One biased qubit and two modes with anisotropic and transverse coupling

With Pauli matrices X, Y, Z and untruncated oscillators a and b, in units of a's quantum,
H = 0.1X + a†a + b†b + [(0.5X + 0.25iY)a† + h.c.] + 0.6X(b + b†).
Bound the ground energy E from below, by sums of squares and by constraints on the ground state's moments.

Bounds are rounded outwards (lower ones down, upper ones up). Gaps and percentages come from the printed numbers, unless stated otherwise.

H is real. A Ritz state with up to 10 quanta gives E ≤ −0.75438460, which is S ≈ 0.654 below the uncoupled level at −0.100. Dropping the squares A†A with A = 0.5X + 0.25iY + a and A†A with A = 0.6X + b leaves −0.6725 + 0.1X + 0.25Z, so E ≥ −0.9418, a gap of 0.29 S.

Any other squares A†A may be dropped too, if what remains acts on the qubit alone. Letting A combine a, a†, b, b† and qubit operators of the same symmetry gives −0.8113, closing 70% of that gap. Further terms in A, the best pair first, with the runners-up in brackets:
Za and Za†: −0.7766, 88% closed (in their place, the pair with Zb would reach about −0.7837 and that with iYa −0.8060).
Zb and Zb†: −0.7684, 93% closed (in their place, the pair with Xb would reach about −0.7712 and that with iYa −0.7717).
Xb and Xb†: −0.7639, 95% closed (in their place, the pair with iYb would reach about −0.7639 and that with Xa −0.7649).
Xa and Xa†: −0.7602, 97% closed (in their place, the pair with iYb would reach about −0.7618 and that with iYa −0.7632).

Pruned and rounded, such a certificate is H = R + Σ Qᵢⱼvᵢ†vⱼ, with Q positive semidefinite and given by its lower triangle:
v = (X, iY, Z, a, a†, b, b†, Za, Za†),
Q = [0.382; −0.013, 0.323; −0.023, 0.05, 0.039; −0.027, 0.043, 0.021, 0.015; 0.027, −0.043, −0.021, −0.013, 0.015; 0.572, −0.014, 0.024, −0.013, 0.013, 0.981; 0.028, −0.014, −0.024, −0.013, 0.013, 0, 0.019; 0.116, 0.457, −0.019, 0.013, −0.013, 0.013, 0.05, 0.953; −0.048, 0.043, 0.019, 0.013, −0.013, −0.05, −0.013, 0.013, 0.017].
Expanding reproduces H's terms with oscillators, for example:
Xa: −0.027 + 0.027 + 0.457 + 0.043 = 0.5
iYa: −0.116 − 0.048 − 0.043 − 0.043 = −0.25
Xb: 0.572 + 0.028 = 0.6
a†a: 0.015 + 0.015 + 0.953 + 0.017 = 1
b†b: 0.981 + 0.019 = 1
a: −0.019 + 0.019 = 0
Za: 0.021 − 0.021 = 0
iYb: 0.014 − 0.014 = 0
Zb: 0.024 − 0.024 = 0
a²: −0.013 + 0.013 = 0
What remains is R = −0.795, so E ≥ −0.795. This short version closes 78% of the first gap.

Allowing every A that is linear in the oscillators is the same as minimizing ⟨H⟩ over moments of degree 2 with all ⟨A†A⟩ ≥ 0, and gives −0.7601. An eigenstate also has ⟨[H, O]⟩ = 0, which that optimum violates. Of the most violated cases, these four gain most, with shares from unrounded bounds:
[H, Xb] = −0.6 − Xb − 0.5(Zab − Za†b) has the mean 0.025. Imposed alone, it closes 9.0% of what is left.
[H, Xa] = −0.5 + 0.25Z − Xa − 0.5(Za² − Za†a) has the mean 0.022. Imposed alone, it closes 5.3% of what is left.
[H, Zb] = −0.6iY − 0.2iYb − Zb + 0.5(Xab − Xa†b) − i(Yab + Ya†b) − 1.2i(Yb² + Yb†b) has the mean 0.022. Imposed alone, it closes 2.4% of what is left.
[H, iYb] = −0.6Z − iYb − 0.2Zb − Zab − Za†b − 1.2(Zb² + Zb†b) has the mean 0.034. Imposed alone, it closes 2.2% of what is left.
A ground state has ⟨O†[H, O]⟩ ≥ 0 as well, since O cannot lower its energy. The cases that limit the fourth moments are
O = a²: ⟨Xa†²a + 0.5iYa†²a + 2a†²a²⟩ ≤ 0.
O = ab: ⟨0.6Xa†b†a + 0.5Xa†b†b + 0.25iYa†b†b + 2a†b†ab⟩ ≤ 0.
O = b²: ⟨1.2Xb†²b + 2b†²b²⟩ ≤ 0.

In the table O runs over the products whose commutator fits the degree, and ⟨Oᵢ†[H, Oⱼ]⟩ is a positive matrix.
constraints | moments | lower bound | gap/S | time
degree 2: squares | 32 | −0.7601 | 0.0087 | 10 ms
and [H, O] | 32 | −0.7582 | 0.0058 | 20 ms
and O†[H, O] | 32 | −0.7582 | 0.0058 | 20 ms
degree 4: squares alone | 145 | −0.7601 | 0.0087 | 70 ms
and O†[H, O] for O = a², ab, b² | 145 | −0.75456 | 2.7e-4 | 60 ms
and [H, O] | 145 | −0.754477 | 1.4e-4 | 80 ms
and O†[H, O] | 145 | −0.75438561 | 1.5e-6 | 0.2 s
Squares of degree 4 alone gain nothing, as their quartic terms cannot cancel. The solver's residuals are bounded with the ground state's ‖aᵏψ‖ ≤ 0.75ᵏ and ‖bᵏψ‖ ≤ 0.6ᵏ, which follow from taking those powers for O. Maximizing ⟨H⟩ under the last row's constraints gives E ≤ −0.75393 with no trial state.

With ⟨H⟩ held below the Ritz bound, the sixth row encloses these moments of the equal mixture of ground states:
moment | first row's optimum (uncertified) | proved
⟨X⟩ | −0.732 | [−0.788, −0.782]
⟨Xa⟩ | −0.505 | [−0.4929, −0.4927]
⟨iYa⟩ | 0.185 | [0.169, 0.171]
⟨Xb⟩ | −0.551 | [−0.5444, −0.5437]
⟨a²⟩ | 0.206 | [0.2037, 0.2041]
⟨a†a⟩ | 0.263 | [0.2510, 0.2512]
⟨b†b⟩ | 0.308 | [0.3033, 0.3042]